A Landau-level droplet of 16 bosons at L = 10 with contact repulsion: bounds from pair numbers

16 bosons in the plane are restricted to one Landau level, with orbitals of angular momentum 0, 1, 2, … and total angular momentum L = 10, which leaves 42 states. A pair of relative angular momentum m (even) has the energy V_m = 1 at m = 0 and 0 beyond. Bound the least interaction energy E.

After allowing for any numerical error, bounds are rounded outwards (lower ones down, upper ones up).

The energy is Σ V_m n_m, where n_m ≥ 0 is the mean number of pairs with that m, so conditions on the n_m bound it from below. The m of the 120 pairs sum to 16/2 times the part of L that isn't in the centre of mass, so Σ m n_m ≤ 16·10/2 = 80, a mean m ≤ 2/3. The optimum, on the convex hull of V_m, is n₀ = 80 and n₂ = 40, with V₀ = 1 and V₂ = 0, so E ≥ 80·1 + 40·0 → 80.00.

The guiding-centre structure factor at wave number √x is a mean square. Averaged over directions, that says S(x) = 8 exp(x/2) + Σ n_m L_m(x) ≥ 0, with Laguerre's L_m. That optimum satisfies this at all 19 points tried, so nothing is gained.

From above, the best single configuration, in the orbitals 0¹¹ 2⁵ (exponents are occupations), has n₀, n₂, …, n₁₀ ≈ 86.25, 30.00, 3.75, 0, 0, 0 and, from all its unrounded n_m, E ≤ 86.25. Diagonalization gives 80.00, 40.00, 0, 0, 0, 0 and E ≤ 80.01. So the pair bound is already sharp, to within 10⁻⁶ before rounding.

For L = 7 to 12, the best of these methods, rerun at each L, put E in [92.00, 92.01], [88.00, 88.01], [84.00, 84.01], [80.00, 80.01], [76.00, 76.01], [72.00, 72.01]. So it falls strictly on reaching L = 8, 9, 10, 11 and 12, where the lowest state can't be a centre-of-mass excitation.